The spinless Salpeter equation for a particle of mass 2 in a sum of two powers

In the continuum in three dimensions (ħ = c = 1), H = √(p² + 4) + V(r), with V = r^(3/2) + 0.2√r. Bound the lowest level E for ℓ = 0, 1 and 3. Gaps are relative to the kinetic energy, without the rest mass.

Bounds are rounded outwards (lower ones down, upper ones up). Gaps and other percentages come from the printed numbers.

Two local substitutes for the root give lower bounds. One is Herbst's inequality, which in the sector ℓ is |p| ≥ C/r with C = 2Γ(ℓ/2 + 1)²/Γ(ℓ/2 + ½)². It's applied after √(p² + 4) ≥ s|p| + 2√(1 − s²) for any s in [0, 1]. The other uses that the square root is operator monotone: for any φ(r), 4 + p² ≥ M = 4 + φ′ + (2ℓ + 2)φ/r − φ², so H ≥ V + √M if M ≥ 0. From above, the root lies below each tangent (4 + p² + μ²)/(2μ), which gives a Schrödinger operator, and Ritz's method can take it exactly in momentum space. All bounds are proved in interval arithmetic. Brackets show the gap to the best bound on the other side.

For ℓ = 0, where the kinetic energy is about 0.671 (uncertified):
- With C = 2/π and s = 0.53, V + 0.53C/r ≥ 1.1679, with its minimum at r ≈ 0.52, and the mass adds about 1.6960, so E ≥ 2.863 (100%).
- φ = 3r e^(−0.5r) gives M = 4 + 9e^(−0.5r) − 1.5r e^(−0.5r) − 9r²e^(−r) and E ≥ 3.471 (9.5%), tightest at r ≈ 0.80.
- φ = 4r e^(−0.5r) − 0.599r/√(0.25 + r²) gives M = 4 − 1.797/√(0.25 + r²) + 12e^(−0.5r) − 2r e^(−0.5r) − 0.358801r²/(0.25 + r²) + 4.792r²e^(−0.5r)/√(0.25 + r²) + 0.599r²/(0.25 + r²)^(3/2) − 16r²e^(−r) and E ≥ 3.504 (4.6%), tightest at r ≈ 0.19 and 0.97.
- The best φ solves a Klein–Gordon problem: a validated node count shows 4 + p² ≥ max(3.521 − V, 0)², so E ≥ 3.521 (2.1%).
- The nonrelativistic tangent μ = 2 adds 2 to the level of p²/4 + V, at most 1.6751, so E ≤ 3.676 (23%).
- The tangent μ = 2.68 adds about 2.0863 to the level of p²/5.36 + V, at most 1.4914, so E ≤ 3.578 (8.5%).
- The radial function e^(−2r) has ⟨V⟩ = 129√π/256 ≈ 0.8932 and ⟨p²⟩ = 4, so Jensen's inequality would put its kinetic term below 2.8285. Its momentum density, ∝ p²/(p² + 4)⁴, gives about 2.7162, so E ≤ 3.610 (13%).
- Polynomials of 4, 6 and 8 terms times e^(−4r) give E ≤ 3.53546, 3.53483 and 3.53482 (1.6 s).
So 3.521 ≤ E ≤ 3.53482, a gap of 2.1%. The last Ritz step gained under 0.1% of that.

For ℓ = 1, where the kinetic energy is about 1.04 (uncertified):
- With C = π/2 and s = 0.68, V + 0.68C/r ≥ 2.224, with its minimum at r ≈ 0.85, and the mass adds about 1.466, so E ≥ 3.69 (58%).
- φ = 10.94r/(4 + r²) gives M = 4 + 54.7/(4 + r²) − 141.5636r²/(4 + r²)² and E ≥ 4.204 (8.2%), tightest at r ≈ 0 and 1.3.
- φ = 10.2r/(4 + r²) + 0.2e^(−10r) gives M = 4 + 51/(4 + r²) − 124.44r²/(4 + r²)² + 0.8e^(−10r)/r − 2e^(−10r) − 4.08r e^(−10r)/(4 + r²) − 0.04e^(−20r) and E ≥ 4.234 (5.3%), tightest at r ≈ 1.1.
- The best φ gives E ≥ 4.276 (1.3%).
- The nonrelativistic tangent μ = 2 adds 2 to the level of p²/4 + V, at most 2.5603, so E ≤ 4.561 (27%).
- The tangent μ = 3 adds about 2.1667 to the level of p²/6 + V, at most 2.1739, so E ≤ 4.341 (6.3%).
- The radial function r e^(−2.5r) has ⟨V⟩ = 819√5 √π/2560 ≈ 1.2680 and ⟨p²⟩ = 6.25, so Jensen's inequality would put its kinetic term below 3.2016. Its momentum density, ∝ p⁴/(p² + 6.25)⁶, gives about 3.0891, so E ≤ 4.358 (7.9%).
- Polynomials of 4, 6 and 8 terms times r e^(−5r) give E ≤ 4.28936, 4.28929 and 4.28928 (1.7 s).
So 4.276 ≤ E ≤ 4.28928, a gap of 1.3%. The last Ritz step gained under 0.1% of that.

For ℓ = 3, where the kinetic energy is about 1.70 (uncertified):
- With C = 9π/8 and s = 0.82, V + 0.82C/r ≥ 3.938, with its minimum at r ≈ 1.3, and the mass adds about 1.145, so E ≥ 5.08 (29%).
- φ = 12r/(4 + r²) gives M = 4 + 108/(4 + r²) − 168r²/(4 + r²)² and E ≥ 5.47 (6.5%), tightest at r ≈ 1.4.
- φ = 10r/(4 + r²) + 11r/(25 + r²) gives M = 4 + 90/(4 + r²) + 99/(25 + r²) − 120r²/(4 + r²)² − 220r²/((25 + r²)(4 + r²)) − 143r²/(25 + r²)² and E ≥ 5.510 (4.2%), tightest at r ≈ 1.4.
- The best φ gives E ≥ 5.5712 (0.56%).
- The nonrelativistic tangent μ = 2 adds 2 to the level of p²/4 + V, at most 4.17657, so E ≤ 6.1766 (36%).
- The tangent μ = 3.7 adds about 2.39054 to the level of p²/7.4 + V, at most 3.24643, so E ≤ 5.6370 (3.9%).
- The radial function r³ e^(−3.3r) has ⟨V⟩ ≈ 1.88801 and ⟨p²⟩ = 10.89, so Jensen's inequality would put its kinetic term below 3.85876. Its momentum density, ∝ p⁸/(p² + 10.89)¹⁰, gives about 3.74892, so E ≤ 5.6370 (3.9%).
- Polynomials of 4, 6 and 8 terms times r³ e^(−6r) give E ≤ 5.582719, 5.580650 and 5.580645 (1.3 s).
So 5.5712 ≤ E ≤ 5.580645, a gap of 0.56%. The last Ritz step gained under 0.1% of that.

The step from ℓ = 0 to ℓ = 1 is therefore between 0.741 and 0.769.